Lower bounds from smaller clusters, for a biexciton with hole masses 3 and 1 and electron masses 5 and 2

Four point charges move in continuous three-dimensional space, with H = Σ pᵢ²/2mᵢ + Σᵢ<ⱼ qᵢqⱼ/rᵢⱼ and ħ = 1. Particles 1 to 4 have charges −1, +1, −1, +1 and masses 5, 3, 2, 1. E is the bottom of the spectrum, at zero total momentum. Labels such as 12 name groups of particles. Bound E by splitting H.

Bounds are rounded outwards (lower ones down, upper ones up), with each ν in the sums over pairs rounded down. Gaps, and percentages of them, come from the printed numbers.

If H is split into pieces, E is at least the sum of their ground energies. An attraction −g/r with kinetic energy νk²/2, where the momentum k is conjugate to the separation, has the ground energy −g²/(2ν). An isolated pair has ν = 1/mᵢ + 1/mⱼ:
attracting pairs | g | ν | energy alone
12 | 1 | 8/15 | −0.9375
14 | 1 | 1.2 | −5/12
23 | 1 | 5/6 | −0.6
34 | 1 | 1.5 | −1/3

Drop the repulsions (13, 24) and divide each particle's kinetic energy equally among its attractions. Rounded down, the pairs get ν₁₂ = 4/15; ν₁₄ = 0.6; ν₂₃ = 5/12; ν₃₄ = 0.75, so E ≥ −½[1/(4/15) + 1/0.6 + 1/(5/12) + 1/0.75] = −4.5750. Better, particle 1 gives 0.96 to 12 and 0.04 to 14; 2 gives 0.95 to 12 and 0.05 to 23; 3 gives 0.98 to 23 and 0.02 to 34; 4 gives 0.5 to 14 and 0.5 to 34. Then ν₁₂ = 0.5086; ν₁₄ = 0.508; ν₂₃ = 0.5066; ν₃₄ = 0.51, and E ≥ −½[1/0.5086 + 1/0.508 + 1/0.5066 + 1/0.51] ≥ −3.9348.

At zero total momentum p₁ can be eliminated, and any combination Σcₙpₙ with cⱼ − cᵢ = 1 (and c₁ = 0) is conjugate to the separation of i and j. A semidefinite program picks
k₁₂ = p₂ + 0.56p₃ + 0.35p₄, ν₁₂ = 0.476
k₁₄ = 0.13p₂ + 0.27p₃ + p₄, ν₁₄ = 0.782
k₂₃ = −0.24p₂ + 0.76p₃ + 0.2p₄, ν₂₃ = 0.64
k₃₄ = −0.07p₂ − 0.38p₃ + 0.62p₄, ν₃₄ = 0.852
To three decimals, Σνk² is 0.53p₂² + 0.699p₃² + 1.193p₄² + 0.4p₂·p₃ + 0.401p₂·p₄ + 0.402p₃·p₄, and twice the kinetic energy is 0.533p₂² + 0.7p₃² + 1.2p₄² + 0.4p₂·p₃ + 0.4p₂·p₄ + 0.4p₃·p₄. Unrounded, the latter minus the former is positive semidefinite. So E ≥ −½[1/0.476 + 1/0.782 + 1/0.64 + 1/0.852] ≥ −3.0580.

A triple can also keep part of a repulsion. Each takes a positive part of the kinetic form, which fixes its three ν (rounded here, with their shares of the isolated values; the rest of each is spent in triples that lack that pair). Its energy is at least inf (hφ)/φ for its Hamiltonian h and any φ > 0 (Barta). Here log φ is a polynomial of 255 terms in compactified distances, and Bernstein expansions verify the infimum. With optimized shares:
124: potential −0.45/r₁₂ − 0.68/r₁₄ + 0.63/r₂₄, with ν₁₂ = 0.2398 (45%), ν₁₄ = 0.5286 (44%), ν₂₄ = 0.2172 (16%). Its pair 14 alone would have −0.4374, and the triple is above −0.44119.
123: potential −0.55/r₁₂ − 0.7/r₂₃ + 0.73/r₁₃, with ν₁₂ = 0.2917 (55%), ν₂₃ = 0.4720 (57%), ν₁₃ = 0.0892 (13%). Its pair 23 alone would have −0.5191, and the triple is above −0.52453.
234: potential −0.3/r₂₃ − 0.53/r₃₄ + 0.37/r₂₄, with ν₂₃ = 0.3233 (39%), ν₃₄ = 0.6742 (45%), ν₂₄ = 0.1050 (7.9%). Its pair 34 alone would have −0.2083, and the triple is above −0.20972.
134: potential −0.32/r₁₄ − 0.47/r₃₄ + 0.27/r₁₃, with ν₁₄ = 0.5534 (46%), ν₃₄ = 0.7049 (47%), ν₁₃ = 0.0225 (3.2%). Its pair 34 alone would have −0.1567, and the triple is above −0.18837.
So E ≥ −0.44119 − 0.52453 − 0.20972 − 0.18837 ≥ −1.3639.

Alternatively, keep all six forces. At each distance R of its nuclei, a hydrogen molecule's electrons lie above the clamped curve W(R), which includes 1/R and is bounded below separately. Let −ε(s) be the resulting lower bound on the nuclear motion sk²/2 + W, so that ε(0) = 1.1746. Reversing all charges, let 2 and 4 play the molecule's electrons, with an inverse mass of at least a = 0.3333, and keep only the relative motion of 1 and 3, whose inverse masses, rounded down, add up to ν = 0.7. Scaling gives s = ν/a ≥ 2.1, and E ≥ −ε/a = −1.0118/0.3333 ≥ −3.0358. Better, give a share θ of the whole potential to this molecule, with a = 0.3333, and the rest to a second, of opposite charges, in which 1 and 3 play the electrons, with inverse mass b = 0.2. What is left lets the nuclei vibrate with s = (0.7 − 2b)/a ≥ 0.9 and (1.3333 − 2a)/b ≥ 3.3. So E ≥ −1.0118θ²/a − 1.0118(1 − θ)²/b, whose maximum, near θ = 0.625, is at least −1.8973. The value ε = 1.0118 isn't set by the well, but is all that is proved about W beyond R = 170.

From above, the separately calculated fragments 12 + 34 give E ≤ −1.2708, which 200 correlated Gaussians don't improve. Relative to that energy:
pieces | E ≥ | gap | seconds
pairs, equal shares | −4.5750 | 260% | –
pairs, tuned shares | −3.9348 | 210% | –
pairs, mixed momenta | −3.0580 | 141% | 0.03
triples | −1.3639 | 7.3% | 120
one hydrogen molecule | −3.0358 | 139% | –
two hydrogen molecules | −1.8973 | 49% | –
Thus −1.3639 ≤ E ≤ −1.2708, from the row for triples. Triples close 95% of the gap that pairs leave.

The rest is uncertified. The triples' own trial energies add up to −1.3524, so up to about 12% of their gap comes from bounding them, and the rest from the splitting. With the repulsions dropped, the best triples would give about −2.96. The last column is the loss, relative to |E|, of the best splitting without that triple and its copies.
triple | loss without it
124 | 20%
123 | 35%
234 | 11%
134 | 9.7%